Casimir bounds for spins 1/2 and 1 on a polyhedron of 4 triangles and 6 quadrilaterals

Sites 1, 2, 3, 5, 7, 8, 9 have spin s = 1/2; sites 4, 6, 10 have spin s = 1. H = Σ J Sᵢ·Sⱼ over 18 bonds:
J = 1 on the path 1–2–…–10, 1–7, 1–9, 2–10, 3–7, 3–10, 4–7, 5–10, 6–8, 8–10
Bound E₀, the lowest of its 3456 energies, by splitting H into solvable pieces.

Bounds are rounded outwards (lower ones down, upper ones up). Gaps, the slack and its shares come from the printed numbers.

If H is a sum of pieces, E₀ is at least the sum of their lowest eigenvalues. S(A) sums the spins on the sites A, so S(A)² = Σ s(s+1) + 2Σ Sᵢ·Sⱼ. Two such spins of sizes a and b, coupled to c (written a ⊗ b → c), have S(A)·S(B) = [c(c+1) − a(a+1) − b(b+1)]/2. Images are under (2 9)(3 8)(4 6).

Minimizing each bond, E₀ ≥ −7×(1/2)×(1/2 + 1) − 11×(1/2)×(1 + 1) = −16.25. That would need S₇·S(1,3,4,6,8) = −3×0.75 − 2×1 = −4.25, below its minimum −2.25.

A star is a site with some of its neighbours. A linear program shares the couplings among stars:
  S₃·S(2,4,7,10) ≥ −(1/2)×(3 + 1) = −2; likewise S₈·S(6,7,9,10)
  S₅·S(4,6,10) ≥ −(1/2)×(3 + 1) = −2
  S₇·S(1,4,6) ≥ −(1/2)×(5/2 + 1) = −1.75
  S₂·S(1,10) ≥ −(1/2)×(3/2 + 1) = −1.25; likewise S₉·S(1,10)
So E₀ ≥ −2×2 − 2 − 1.75 − 2×1.25 = −10.25. Triangles such as S(2,3,10)² gain nothing. Bicliques such as S(1,3)·S(2,7) gain nothing.

Any state's mean energy bounds E₀ from above. A collinear state with 2, 3, 5, 7, 8, 9 down frustrates 2–3, 3–7, 7–8, 8–9 and gives −11×0.5 − 3×0.25 + 4×0.25 = −5.25. In a coupled state Sᵢ acts as gᵢS(A) (projection theorem), with g = 1 at first. Joining A to B adds the energy K times the product S(A)·S(B), where K = Σ J gᵢgⱼ over the bonds between them:
  Align S(2,9) to 1: g = 1/2.
  Align S(3,5,7) to 3/2: g = 1/3, inner bonds 1×0.25 = 0.25.
  S₁ with S(2,9), 1/2 ⊗ 1 → 1/2: product (0.75 − 0.75 − 2)/2 = −1, K = 2×1×(1/2) = 1, energy −1; g scales by (0.75 − 1)/0.75 = −1/3 and 4/3.
  S(1,2,9) with S₁₀, 1/2 ⊗ 1 → 1/2: product (0.75 − 0.75 − 2)/2 = −1, K = 2×1×(2/3) = 4/3, energy −4/3; g scales by (0.75 − 1)/0.75 = −1/3 and 4/3.
  S(1,2,9,10) with S₆, 1/2 ⊗ 1 → 3/2: product (3.75 − 0.75 − 2)/2 = 0.5, K = 0, energy 0; g scales by (0.75 + 0.5)/3.75 = 1/3 and 2/3.
  S(1,2,6,9,10) with S₈, 3/2 ⊗ 1/2 → 1: product (2 − 3.75 − 0.75)/2 = −1.25, K = 1×(2/3) + 1×(−2/27) + 1×(4/9) = 28/27, energy −35/27; g scales by (3.75 − 1.25)/2 = 5/4 and −1/4.
  S(1,2,6,8,9,10) with S₄, 1 ⊗ 1 → 2: product (6 − 2 − 2)/2 = 1, K = 0, energy 0; g scales by 1/2 and 1/2.
  S(1,2,4,6,8,9,10) with S(3,5,7), 2 ⊗ 3/2 → 1/2: product (0.75 − 6 − 3.75)/2 = −4.5, K = 1×(5/216)×(1/3) + 1×(−5/108)×(1/3) + 3×1×(1/3)×(1/2) + 2×1×(1/3)×(5/12) + 1×(−1/8)×(1/3) + 2×1×(5/18)×(1/3) = 74/81, energy −37/9.
So E₀ ≤ 0.25 − 1 − 4/3 − 35/27 − 37/9 = −809/108, with S = 1/2.

method | certified E₀ | relative gap to −7.9587
18 bonds | ≥ −16.2500 | 104%
+ 98 stars | ≥ −10.2500 | 29%
+ 4 triangles | ≥ −10.2500 | 29%
+ 7 bicliques | ≥ −10.2500 | 29%
+ mixtures of S(A)², S(B)², S(A)·S(B) (0.8 s) | ≥ −8.3804 | 5.3%
SDP, ⟨O†O⟩ ≥ 0 for O linear in the spins (27 moments, <0.1 s) | ≥ −12.9243 | 62%
SDP, O quadratic (416 moments, 0.3 s) | ≥ −8.0375 | 0.99%
collinear | ≤ −5.2500 | 34%
coupled | ≤ −7.4907 | 5.9%
diagonalization (blocks ≤ 207, <0.1 s) | −7.9588 to −7.9587 | 0

Uncertified ⟨Sᵢ·Sⱼ⟩, averaged over images, in the ground state (coupled state in brackets): −0.450 (−0.500) on 1–2, −0.256 (−0.035) on 1–7, 0.155 (0.081) on 2–3, −0.710 (−0.667) on 2–10, −0.832 (−0.792) on 3–4, 0.193 (0.219) on 3–7, −0.582 (−0.486) on 3–10, −0.657 (−0.688) on 4–5, −0.683 (−0.688) on 4–7, −0.570 (−0.417) on 5–10. The last split's slack, −7.9587 + 10.25 = 2.2913, divides among its pieces by how far their means in that state (from unrounded correlations) exceed their minima:
piece | mean | minimum | share with images
S₃·S(2,4,7,10) | −1.066 | −2 | 82%
S₂·S(1,10) | −1.160 | −1.25 | 8%
S₇·S(1,4,6) | −1.62 | −1.75 | 6%
S₅·S(4,6,10) | −1.885 | −2 | 5%
Rounding makes the shares total 101%.

Diagonalization finds S = 1/2 for the ground state. It puts other total spins, led by 3/2, above −7.1816, so at least 0.7771 higher.